A two-dimensional donor in a disc with a harmonic potential and a Neumann wall: local-energy bounds

In effective atomic units, H = −½∇² − 1/r + 0.005r² acts in the 2D continuum region r < 6, with ∂ψ/∂r = 0 at r = 6. States go as e^(imφ). Bound E, the second level with m = −1, from both sides. Levels are counted within that sector.

Bounds are rounded outwards (lower ones down, upper ones up). Gaps come from the printed numbers.

Put r = 6x and write the radial function as r f(x). On 0 < x < 1,
  Hf = [−25x f″ − 75f′ − (300 − 324x³)f]/(1800x).
The boundary condition is f′(1) = −f(1). Any such f with one simple node and a bounded local energy e = Hf/f is the second eigenfunction of H − e, with eigenvalue 0, so E lies between the extremes of e. The node is put at x = 1/2. For e to stay finite, f needs f′(0) = −4f(0) (the cusp) and f″(1/2) = −6f′(1/2).

Degree 4 allows:
  f = (1 − 2x)(39 − 78x + 51x² − 10x³) = 39 − 156x + 207x² − 112x³ + 20x⁴,
  f′ = −156 + 414x − 336x² + 80x³,
  f″ = 414 − 672x + 240x²,
  1800x·Hf = 5400x − 20100x² + 34236x³ − 56544x⁴ + 67068x⁵ − 36288x⁶ + 6480x⁷,
  e = (450 − 775x + 1303x² − 2106x³ + 1377x⁴ − 270x⁵)/(5850 − 11700x + 7650x² − 1500x³).
Expand both polynomials in x^j(1 − x)^(5 − j):
j | numerator | denominator | ratio
0 | 450 | 5850 | 0.077
1 | 1475 | 17550 | 0.084
2 | 2703 | 19350 | 0.140
3 | 1653 | 9750 | 0.170
4 | 224 | 2400 | 0.093
5 | −21 | 300 | −0.070
The denominators are positive, so f has no other zero and e is a weighted mean of the ratios. Rows 5 and 3 prove −0.070 ≤ E ≤ 0.170.

Degree 7 does better:
  f = (1 − 2x)(17 − 34x + 19x² + x³ + 4x⁴ − 10x⁵ + 4x⁶) = 17 − 68x + 87x² − 37x³ + 2x⁴ − 18x⁵ + 24x⁶ − 8x⁷,
  f′ = −68 + 174x − 111x² + 8x³ − 90x⁴ + 144x⁵ − 56x⁶,
  f″ = 174 − 222x + 24x² − 360x³ + 720x⁴ − 336x⁵,
  1800x·Hf = 3000x − 12225x² + 15408x³ − 6882x⁴ + 4788x⁵ − 6588x⁶ + 3048x⁷ − 5832x⁸ + 7776x⁹ − 2592x¹⁰,
  e = (1000 − 2075x + 986x² − 322x³ + 952x⁴ − 292x⁵ + 432x⁶ − 1080x⁷ + 432x⁸)/(10200 − 20400x + 11400x² + 600x³ + 2400x⁴ − 6000x⁵ + 2400x⁶).
Expand both polynomials in x^j(1 − x)^(8 − j):
j | numerator | denominator | ratio
0 | 1000 | 10200 | 0.0980
1 | 5925 | 61200 | 0.0968
2 | 14461 | 154200 | 0.0938
3 | 18019 | 211800 | 0.0851
4 | 11507 | 176400 | 0.0652
5 | 3391 | 94800 | 0.0358
6 | 1263 | 33000 | 0.0383
7 | 497 | 6600 | 0.0753
8 | 33 | 600 | 0.0550
Rows 5 and 0, rounded outwards, prove 0.0357 ≤ E ≤ 0.0981. Subdivision sharpens that to 0.0526 ≤ E ≤ 0.0981, with e least near x = 0.78.

The next level in the sector is Δ ≈ 0.524 higher. Polynomials that share a numerical solution's node, near x = 0.5145, are fitted to flatten e about its energy. Checked exactly, they give:
degree | lower | upper | gap/Δ | seconds
6 | 0.0649 | 0.0704 | 0.010 | 0.01
8 | 0.06646 | 0.06657 | 2.1e-4 | 0.02
10 | 0.0665114 | 0.0665139 | 4.8e-6 | 0.03
12 | 0.06651264 | 0.06651276 | 2.3e-7 | 0.06

At E ≈ 0.06651 the eigenfunction's series begins 1 − 4x + 5.40x² − 3.04x³ + 0.984x⁴ − 1.40x⁵, and f/17 begins 1 − 4x + 5.12x² − 2.18x³ + 0.118x⁴ − 1.06x⁵. The printed f of degree 7 has ⟨r⟩ ≈ 4.135, against 4.054 for the eigenfunction (both uncertified). Its bounds are 0.087 Δ apart, while its mean energy is only 9.2e-4 Δ below E (from unrounded values). With the node held at 1/2, the fit of degree 12 gives only 0.052 ≤ E ≤ 0.101, a gap of 0.094 Δ.

Local-energy bounds on the same level with ∂ψ/∂r = −σψ at r = 6:
σ | lower | upper
0 | 0.06651 | 0.06652
0.2 | 0.10862 | 0.10863
2 | 0.23086 | 0.23087
∞ (ψ = 0) | 0.28654 | 0.28655